# Superexchange as a rigorous lower bound: two N–F σ bonds and one unpaired electron of nitrogen difluoride with its F1–N and N–F3 bonds stretched to 1.80 Å

Nitrogen difluoride (F₂N, SMILES F[N]F, with its heavy atoms numbered from the left), with its F1–N and N–F3 bonds stretched from 1.33 to 1.80 Å. We keep 5 electrons in 5 atom-centred combinations of ROHF/6-31G orbitals of the doublet, and freeze the other 20. They are 1 = p(F1→N), 2 = p(N→F1), 3 = p(N→F3), 4 = p(F3→N), 5 = px(N). Only the Coulomb integrals (pp|qq) and the larger exchange integrals (pq|pq) are kept, and the mean field of the others is included in h.

H = Σ h_pq E_pq + ½ Σ (pq|rs) (E_pq E_rs − δ_qr E_ps), where E_pq = a†_p↑ a_q↑ + a†_p↓ a_q↓. It is defined by these rounded integrals, in units of 10 millihartree, with h_pq = h_qp and (pq|rs) = (qp|rs) = (rs|pq). Any others are zero.
h11 = −209, h22 = −252, h33 = −252, h44 = −209, h55 = −245, h12 = −15, h14 = −1, h23 = −3, h34 = −15
(11|11) = 94, (11|22) = 36, (11|33) = 31, (11|44) = 20, (11|55) = 31, (22|22) = 76, (22|33) = 67, (22|44) = 31, (22|55) = 67, (33|33) = 76, (33|44) = 36, (33|55) = 67, (44|44) = 94, (44|55) = 31, (55|55) = 75
(23|23) = 4, (25|25) = 4, (35|35) = 4

Proved bounds are rounded outwards, and the gaps between them come from the printed numbers. Means, estimates and other approximate numbers below are rounded one at a time, so a list of them can miss its exact total in the last digit, and one that shows as zero may just be small. The bounds and gains that are used to compare choices come from unrounded coefficients, so a proof with rounded ones can differ from them. Choices that are combined are tuned again together, so their gains do not simply add.

The aim is to bound the lowest energy E of 5 electrons from below, starting from the limit of weak hopping. Write n_p = E_pp, T_pq = E_pq + E_qp and S_p for the spin in orbital p, with numbers in place of subscripts, as in T12.

## Charges, spins and hops

An exchange integral K = (pq|pq) contributes −2K S_p·S_q − ½ K n_p n_q, and also moves a pair between the occupations (n_p, n_q) = (2, 0) and (0, 2) with the amplitude K. Adding K to the energy of each of those two makes that pair hopping a square. Dropping these squares leaves
H ≥ D − 15 T12 − T14 − 3 T23 − 15 T34 − 8 S2·S3 − 8 S2·S5 − 8 S3·S5,
where D depends only on the occupations. It is Σ h_pp n_p, plus (pp|pp) for each doubly occupied orbital, plus ((pp|qq) − ½ K) n_p n_q for each p < q, less K where they hold (2, 0) or (0, 2).

Writing the occupations of orbitals 1 to 5 in a row, D is lowest for 11111, where it is −756. If the hops t T_pq between two singly occupied orbitals lead to occupations that are higher by Δ and Δ′, second-order perturbation theory lowers their singlet by J ≈ 2t²/Δ + 2t²/Δ′. That is Anderson's superexchange, which is an estimate and not a bound.

| hop | t | rise in D | estimated J |
| --- | --- | --- | --- |
| T12 | −15 | 22 (to 20111), 76 (to 02111) | 26.38 |
| T14 | −1 | 74 (to 21101), 74 (to 01121) | 0.05 |
| T23 | −3 | 7 (to 12011), 7 (to 10211) | 5.14 |
| T34 | −15 | 76 (to 11201), 22 (to 11021) | 26.38 |

## A trial state

H is small enough to diagonalize numerically, so we use the ground state to choose the total spin and up to six ways to pair the spins. Start from a spin state Φ with the occupations 11111, creating the electrons in the order of their orbitals. A bracket [pq] means that the spins of p and q are ↑↓ − ↓↑, and any other lone spin is up. Then mix in the hops, with amplitudes that are tuned between 0 and twice the estimate −t/Δ, and rounded:
Φ = 10[12][34] − 3[13][45] + 3[15][24] − [13][24]
X = 0.42 E12 + 0.19 E21 + 0.08 E23 + 0.08 E32 + 0.19 E34 + 0.42 E43
ψ = (1 + X + X²/2) Φ
Summing exactly over its determinants gives, for the main couplings and hops,
⟨S1·S2⟩ ≈ −0.55, ⟨S2·S3⟩ ≈ 0.07, ⟨S2·S5⟩ ≈ 0.12, ⟨S3·S4⟩ ≈ −0.55, ⟨S3·S5⟩ ≈ 0.12
⟨T12⟩ ≈ 1.47, ⟨T34⟩ ≈ 1.47
The hops contribute −44.347 to its energy and the rest of H −744.805, both rounded up, so E ≤ −789.15.

## Completing the square on each hop

When orbitals p and q hold two electrons, T_pq connects only their singlet |s⟩ to |20⟩ and |02⟩, each with the amplitude √2. For any α, α′ > 0 take the vectors x = α|20⟩ + √2 t|s⟩ and y = α′|02⟩ + √2 t|s⟩. The nonnegative operator xx†/α + yy†/α′ is then that part of t T_pq, plus α|20⟩⟨20| + α′|02⟩⟨02| + J|s⟩⟨s|. When they hold one or three electrons, T_pq has the eigenvalues ±1, so t T_pq + |t| ≥ 0. Altogether,
t T_pq ≥ −F(n_p, n_q) − J |s⟩⟨s|, with J = 2t²/α + 2t²/α′,
where F(2, 0) = α, F(0, 2) = α′, F = |t| when n_p + n_q is odd, and F = 0 otherwise. On singly occupied orbitals |s⟩⟨s| = ¼ − S_p·S_q.

A larger α gives a smaller J, but it is taken from the energy of the ionic occupations, which mustn't sink below the rest. So α can be about Δ, less |t| for each other hop that the transfer leaves with an odd number of electrons, plus the spin energy that the transfer destroys. Occupations with two transfers limit the sum of two α, and at a fixed sum, Σ t²/α is least with each α in proportion to |t|. These values were tuned numerically, and each J is rounded up. To allow for rounding, the tuning for a proof keeps 1.5 millihartree to spare on all the occupations but those of Φ.

| hop | Σ of the sizes of the other hops at its ends | α | α′ | J |
| --- | --- | --- | --- | --- |
| T12 | 4 | 39 | 64 | 18.57 |
| T14 | 30 | 2.2 | 2.2 | 1.82 |
| T23 | 30 | 5.1 | 5.1 | 7.06 |
| T34 | 4 | 64 | 39 | 18.57 |

Now H is at least D − Σ F plus spin terms. These are −J/4 for each hop whose orbitals are both singly occupied, and the Heisenberg model
18.57 S1·S2 + 1.82 S1·S4 − 0.94 S2·S3 − 8 S2·S5 + 18.57 S3·S4 − 8 S3·S5

## Bounding the spins

Each S_p·S_q lies between −¾ and ¼, which gives about −33.46. But a spin can't satisfy all its couplings at once, so split the model into clusters and bound each whole. Three spins with the couplings a, b and c have their lowest doublet at −(a + b + c)/4 − ½ √(a² + b² + c² − ab − bc − ca), because adding (a + b + c)/4 leaves an operator whose square is constant on doublets. The formula for three spins also gives the lowest singlet of four spins, with a, b, c = J12 + J34, J13 + J24, J14 + J23 in terms of their couplings. Every level of four spins that isn't a singlet appears among the four states with one spin down.

The α were tuned for the clusters 1235 and 1345, which came from an earlier search like the one below, but with the estimated J. Now search again with the tuned J, among the five connected sets of four spins.

| cluster of spins | its couplings, bounded separately | their mean in ψ | their lowest eigenvalue |
| --- | --- | --- | --- |
| 1234 | −29.46 | −20.39 | −27.86 |
| 1235 | −18.16 | −12.27 | −16.47 |
| 1245 | −17.29 | −11.10 | −14.56 |
| 1345 | −17.29 | −11.10 | −14.56 |
| 2345 | −18.16 | −12.27 | −16.47 |

The cluster 1245 gains the most. The table has at most the nine best, and only those are tried below. Clusters that overlap must share the couplings that they have in common, and the best shares are found numerically.
A further cluster would now gain: 1234, 0.34; 1235, 0.16; 1345, 1.50; 2345, 1.69. Add 2345.
A further cluster would now gain: 1234, 0.09; 1235, 0.00; 1345, 0.01. That is too little, so stop there.

- 18.57 S1·S2 + 1.82 S1·S4 − 8.2 S2·S5 has a, b, c = 18.57, −6.38, 0, so the lowest singlet is near −14.27, the lowest state with one spin down near −14.58 and the state with all spins up near 3.05. It is at least −14.59.
- −0.94 S2·S3 + 0.2 S2·S5 + 18.57 S3·S4 − 8 S3·S5 has a, b, c = −0.94, −8, 18.77, so the lowest singlet is near −14.47, the lowest state with one spin down near −14.45 and the state with all spins up near 2.46. It is at least −14.48.

These add up to −29.07, and the lowest eigenvalue of their sum is about −28.86 (computed). With −J/4 for each hop between lone spins, summed and rounded down, the spin terms in 11111 are at least −29.07 − 11.51 = −40.58.

## Checking the occupations

An empty or doubly occupied orbital has no spin, so it drops out of its clusters, and what is left of each is bounded in the same way, rounding down. What remains is a classical problem: to find the lowest total among the 51 ways to occupy the orbitals. The closest contenders are these.

| occupations | D − D(11111) | Σ F | spin terms, at least | total |
| --- | --- | --- | --- | --- |
| 11111 | 0 | 0 | −40.58 | −40.58 |
| 11021 | 22 | 43 | −19.28 | −40.28 |
| 20111 | 22 | 43 | −19.1 | −40.1 |
| 20210 and one more with the same numbers | 23 | 60.1 | 0 | −37.1 |
| 20201 and one more with the same numbers | 71 | 110.3 | 0 | −39.3 |

The other 44 have totals of at least −33.4. Hence E ≥ −756 − 40.58 = −796.58.

The lower bound is at most 7.43 below the upper bound. Evaluating each nonnegative part in ψ shows where that slack lies.

| part | slack |
| --- | --- |
| the squares for T12 | 0.89 |
| the squares for T34 | 0.89 |
| the squares for the weaker hops | 1.98 |
| the squares for pair hopping | 0.08 |
| the bounds on the spin terms | 0.55 |
| occupations whose total isn't the lowest | 3.03 |
| rounding of the total and of the rows above | 0.01 |

## Letting α depend on the other orbitals

A transfer can cost much less once other electrons have moved, and a single α has to respect the cheapest case. The least rise in D for each of the main hops between lone spins, first from 11111 and then from any occupations with one electron at each of its ends, is: T12, 22 and −5; T14, 74 and 64; T23, 7 and −3; T34, 22 and −5.

The other orbitals' occupations commute with T_pq, so its squares may depend on them. When they differ from those in 11111, use other values β and β′ in place of α and α′. The singlet then costs 2t²/β + 2t²/β′, and any excess over J, rounded up, becomes F(1, 1).

With everything optimized again and nothing rounded, and the shares fitted to all the occupations and not just to 11111, the bound would be about −796.25 without any β. From there, using β for one hop would gain (computed, not proved): T12, 1.21; T14, 0.58; T23, 0.97; T34, 1.21. Doing it for all of these would gain 3.36. A hop can help with others though not alone, so start from all of them, and leave out each in turn, smallest gain first, if nine tenths of that total remains. Do it for T12, T23 and T34.

| hop | α | α′ | J | β, β′ and F(1, 1) |
| --- | --- | --- | --- | --- |
| T12 | 36 | 90 | 17.5 | 42, 60, 0.72 |
| T14 | 3.8 | 3.8 | 1.06 | none |
| T23 | 12 | 12 | 3 | 1.2, 1.2, 27 |
| T34 | 90 | 36 | 17.5 | 60, 42, 0.72 |

The clusters become
- 17.5 S1·S2 + 1.06 S1·S4 − 8.9 S2·S5 has a, b, c = 17.5, −7.84, 0, so the lowest singlet is near −13.65, the lowest state with one spin down near −13.84 and the state with all spins up near 2.42. It is at least −13.85.
- −5 S2·S3 + 0.9 S2·S5 + 17.5 S3·S4 − 8 S3·S5 has a, b, c = −5, −8, 18.4, so the lowest singlet is near −13.87, the lowest state with one spin down near −13.89 and the state with all spins up near 1.35. It is at least −13.89.

With −J/4 for each hop between lone spins, summed and rounded down, the spin terms in 11111 are at least −27.74 − 9.77 = −37.51.

| occupations | D − D(11111) | Σ F | spin terms, at least | total |
| --- | --- | --- | --- | --- |
| 11111 | 0 | 0 | −37.51 | −37.51 |
| 12011 and one more with the same numbers | 7 | 42 | −1.07 | −36.07 |
| 11021 | 22 | 40.72 | −18.85 | −37.57 |
| 20111 | 22 | 40.72 | −18.05 | −36.77 |
| 20210 and one more with the same numbers | 23 | 59.2 | 0 | −36.2 |
| 11120 | 25 | 43.72 | −19.51 | −38.23 |
| 21110 | 25 | 43.72 | −18.49 | −37.21 |
| 20201 and one more with the same numbers | 71 | 107 | 0 | −36 |
| 11201 | 76 | 94.72 | −18.85 | −37.57 |
| 02111 | 76 | 94.72 | −18.05 | −36.77 |

The other 38 have totals of at least −32.29. Hence E ≥ −756 − 38.23 = −794.23.

The lower bound is at most 5.08 below the upper bound. Evaluating each nonnegative part in ψ shows where that slack lies.

| part | slack |
| --- | --- |
| the squares for T12 | 0.59 |
| the squares for T34 | 0.59 |
| the squares for the weaker hops | 1.50 |
| the squares for pair hopping | 0.08 |
| the bounds on the spin terms | 0.42 |
| occupations whose total isn't the lowest | 1.89 |
| rounding of the total and of the rows above | 0.01 |

## Result

So −794.23 ≤ E ≤ −789.15 is proved for this Hamiltonian. The window is 5.08 wide (about 51 millihartree). Diagonalizing in floating point gives E ≈ −789.95, which isn't part of the proof.

# The same method for two N–F σ bonds and one unpaired electron of nitrogen difluoride with its F1–N and N–F3 bonds stretched to 2.55 Å

Nitrogen difluoride (F₂N, SMILES F[N]F, with its heavy atoms numbered from the left), with its F1–N and N–F3 bonds stretched from 1.33 to 2.55 Å. We keep 5 electrons in 5 atom-centred combinations of ROHF/6-31G orbitals of the doublet, and freeze the other 20. They are 1 = p(F1→N), 2 = p(N→F1), 3 = p(N→F3), 4 = p(F3→N), 5 = px(N). Only the Coulomb integrals (pp|qq) and the larger exchange integrals (pq|pq) are kept, and the mean field of the others is included in h.

H = Σ h_pq E_pq + ½ Σ (pq|rs) (E_pq E_rs − δ_qr E_ps), where E_pq = a†_p↑ a_q↑ + a†_p↓ a_q↓. It is defined by these rounded integrals, in units of 10 millihartree, with h_pq = h_qp and (pq|rs) = (qp|rs) = (rs|pq). Any others are zero.
h11 = −163, h22 = −223, h33 = −223, h44 = −163, h55 = −226, h12 = −4, h34 = −4
(11|11) = 87, (11|22) = 24, (11|33) = 21, (11|44) = 14, (11|55) = 21, (22|22) = 70, (22|33) = 63, (22|44) = 21, (22|55) = 66, (33|33) = 70, (33|44) = 24, (33|55) = 66, (44|44) = 87, (44|55) = 21, (55|55) = 76
(23|23) = 4, (25|25) = 4, (35|35) = 4

The aim is to bound the lowest energy E of 5 electrons from below, starting from the limit of weak hopping.

## Charges, spins and hops

An exchange integral K = (pq|pq) contributes −2K S_p·S_q − ½ K n_p n_q, and also moves a pair between the occupations (n_p, n_q) = (2, 0) and (0, 2) with the amplitude K. Adding K to the energy of each of those two makes that pair hopping a square. Dropping these squares leaves
H ≥ D − 4 T12 − 4 T34 − 8 S2·S3 − 8 S2·S5 − 8 S3·S5,
where D depends only on the occupations. It is Σ h_pp n_p, plus (pp|pp) for each doubly occupied orbital, plus ((pp|qq) − ½ K) n_p n_q for each p < q, less K where they hold (2, 0) or (0, 2).

Writing the occupations of orbitals 1 to 5 in a row, D is lowest for 11111, where it is −663.

| hop | t | rise in D | estimated J |
| --- | --- | --- | --- |
| T12 | −4 | 33 (to 20111), 76 (to 02111) | 1.39 |
| T34 | −4 | 76 (to 11201), 33 (to 11021) | 1.39 |

## A trial state

H is small enough to diagonalize numerically, so we use the ground state to choose the total spin and up to six ways to pair the spins. Start from a spin state Φ with the occupations 11111, creating the electrons in the order of their orbitals. A bracket [pq] means that the spins of p and q are ↑↓ − ↓↑, and any other lone spin is up. Then mix in the hops, with amplitudes that are tuned between 0 and twice the estimate −t/Δ, and rounded:
Φ = 5[12][34] − 4[13][45] + 4[15][24]
X = 0.11 E12 + 0.05 E21 + 0.05 E34 + 0.11 E43
ψ = (1 + X + X²/2) Φ
Summing exactly over its determinants gives, for the main couplings and hops,
⟨S1·S2⟩ ≈ −0.47, ⟨S2·S3⟩ ≈ 0.24, ⟨S2·S5⟩ ≈ 0.24, ⟨S3·S4⟩ ≈ −0.47, ⟨S3·S5⟩ ≈ 0.24
⟨T12⟩ ≈ 0.45, ⟨T34⟩ ≈ 0.45
The hops contribute −3.56 to its energy and the rest of H −667.14, both rounded up, so E ≤ −670.70.

## Completing the square on each hop

These values were tuned numerically, and each J is rounded up.

| hop | Σ of the sizes of the other hops at its ends | α | α′ | J |
| --- | --- | --- | --- | --- |
| T12 | 0 | 35 | 45 | 1.63 |
| T34 | 0 | 45 | 35 | 1.63 |

Now H is at least D − Σ F plus spin terms. These are −J/4 for each hop whose orbitals are both singly occupied, and the Heisenberg model
1.63 S1·S2 − 8 S2·S3 − 8 S2·S5 + 1.63 S3·S4 − 8 S3·S5

## Bounding the spins

Each S_p·S_q lies between −¾ and ¼, which gives about −8.45. But a spin can't satisfy all its couplings at once, so split the model into clusters and bound each whole.

The α were tuned for the clusters 1234, 1235 and 2345, which came from an earlier search like the one below, but with the estimated J. Now search again with the tuned J, among the three connected sets of four spins.

| cluster of spins | its couplings, bounded separately | their mean in ψ | their lowest eigenvalue |
| --- | --- | --- | --- |
| 1234 | −4.45 | −3.41 | −3.83 |
| 1235 | −7.22 | −6.52 | −6.73 |
| 2345 | −7.22 | −6.52 | −6.73 |

The cluster 1234 gains the most. The table has at most the nine best, and only those are tried below.
A further cluster would now gain: 1235, 0.19; 2345, 0.19. Add 1235.
A further cluster would now gain: 2345, 0.16. That is too little, so stop there.

- −5.7 S2·S3 + 1.63 S3·S4 has a, b, c = −5.7, 0, 1.63, so the lowest doublet is near −2.32 and the state with all spins up near −1.02. It is at least −2.32.
- 1.63 S1·S2 − 2.3 S2·S3 − 8 S2·S5 − 8 S3·S5 has a, b, c = −6.37, −8, −2.3, so the lowest singlet is near 1.63, the lowest state with one spin down near −5.33 and the state with all spins up near −4.17. It is at least −5.33.

These add up to −7.65, and the lowest eigenvalue of their sum is about −7.47 (computed). With −J/4 for each hop between lone spins, summed and rounded down, the spin terms in 11111 are at least −7.65 − 0.82 = −8.47.

## Checking the occupations

What remains is a classical problem: to find the lowest total among the 51 ways to occupy the orbitals. The closest contenders are these.

| occupations | D − D(11111) | Σ F | spin terms, at least | total |
| --- | --- | --- | --- | --- |
| 11111 | 0 | 0 | −8.47 | −8.47 |
| 20012 and one more with the same numbers | 31 | 39 | 0 | −8 |
| 20111 | 33 | 35 | −3.64 | −5.64 |
| 11021 | 33 | 35 | −3.29 | −5.29 |
| 20201 and one more with the same numbers | 72 | 80 | 0 | −8 |

The other 44 have totals of at least −3. Hence E ≥ −663 − 8.47 = −671.47.

The lower bound is at most 0.77 below the upper bound.

| part | slack |
| --- | --- |
| the squares for T12 | 0.11 |
| the squares for T34 | 0.11 |
| the squares for pair hopping | 0.00 |
| the bounds on the spin terms | 0.20 |
| occupations whose total isn't the lowest | 0.35 |

## Letting α depend on the other orbitals

The least rise in D for each of the main hops between lone spins, first from 11111 and then from any occupations with one electron at each of its ends, is: T12, 33 and −7; T34, 33 and −7.

The other orbitals' occupations commute with T_pq, so its squares may depend on them. When they differ from those in 11111, use other values β and β′ in place of α and α′.

With everything optimized again and nothing rounded, and the shares fitted to all the occupations and not just to 11111, the bound would be about −671.43 without any β. From there, using β for one hop would gain (computed, not proved): T12, 0.48; T34, 0.49. Doing it for all of these would gain 0.57. A hop can help with others though not alone, so start from all of them, and leave out each in turn, smallest gain first, if nine tenths of that total remains. Do it for T12 and T34.

| hop | α | α′ | J | β, β′ and F(1, 1) |
| --- | --- | --- | --- | --- |
| T12 | 37 | 80 | 1.27 | 34, 45, 0.39 |
| T34 | 80 | 37 | 1.27 | 45, 34, 0.39 |

The clusters become
- −5.5 S2·S3 + 1.27 S3·S4 has a, b, c = −5.5, 0, 1.27, so the lowest doublet is near −2.06 and the state with all spins up near −1.06. It is at least −2.06.
- 1.27 S1·S2 − 2.5 S2·S3 − 8 S2·S5 − 8 S3·S5 has a, b, c = −6.73, −8, −2.5, so the lowest singlet is near 1.81, the lowest state with one spin down near −5.20 and the state with all spins up near −4.31. It is at least −5.2.

With −J/4 for each hop between lone spins, summed and rounded down, the spin terms in 11111 are at least −7.26 − 0.64 = −7.9.

| occupations | D − D(11111) | Σ F | spin terms, at least | total |
| --- | --- | --- | --- | --- |
| 11111 | 0 | 0 | −7.9 | −7.9 |
| 20012 and one more with the same numbers | 31 | 38 | 0 | −7 |
| 20111 | 33 | 37.39 | −3.28 | −7.67 |
| 11021 | 33 | 37.39 | −2.99 | −7.38 |
| 20201 and one more with the same numbers | 72 | 79 | 0 | −7 |
| 02111 | 76 | 80.39 | −3.28 | −7.67 |
| 11201 | 76 | 80.39 | −2.99 | −7.38 |

The other 42 have totals of at least −3. Hence E ≥ −663 − 7.9 = −670.9.

The lower bound is at most 0.20 below the upper bound.

| part | slack |
| --- | --- |
| the squares for T12 | 0.01 |
| the squares for T34 | 0.01 |
| the squares for pair hopping | 0.00 |
| the bounds on the spin terms | 0.15 |
| occupations whose total isn't the lowest | 0.03 |

## Result

So −670.90 ≤ E ≤ −670.70 is proved for this Hamiltonian. The window is 0.20 wide (about 2.0 millihartree). Diagonalizing in floating point gives E ≈ −670.73, which isn't part of the proof.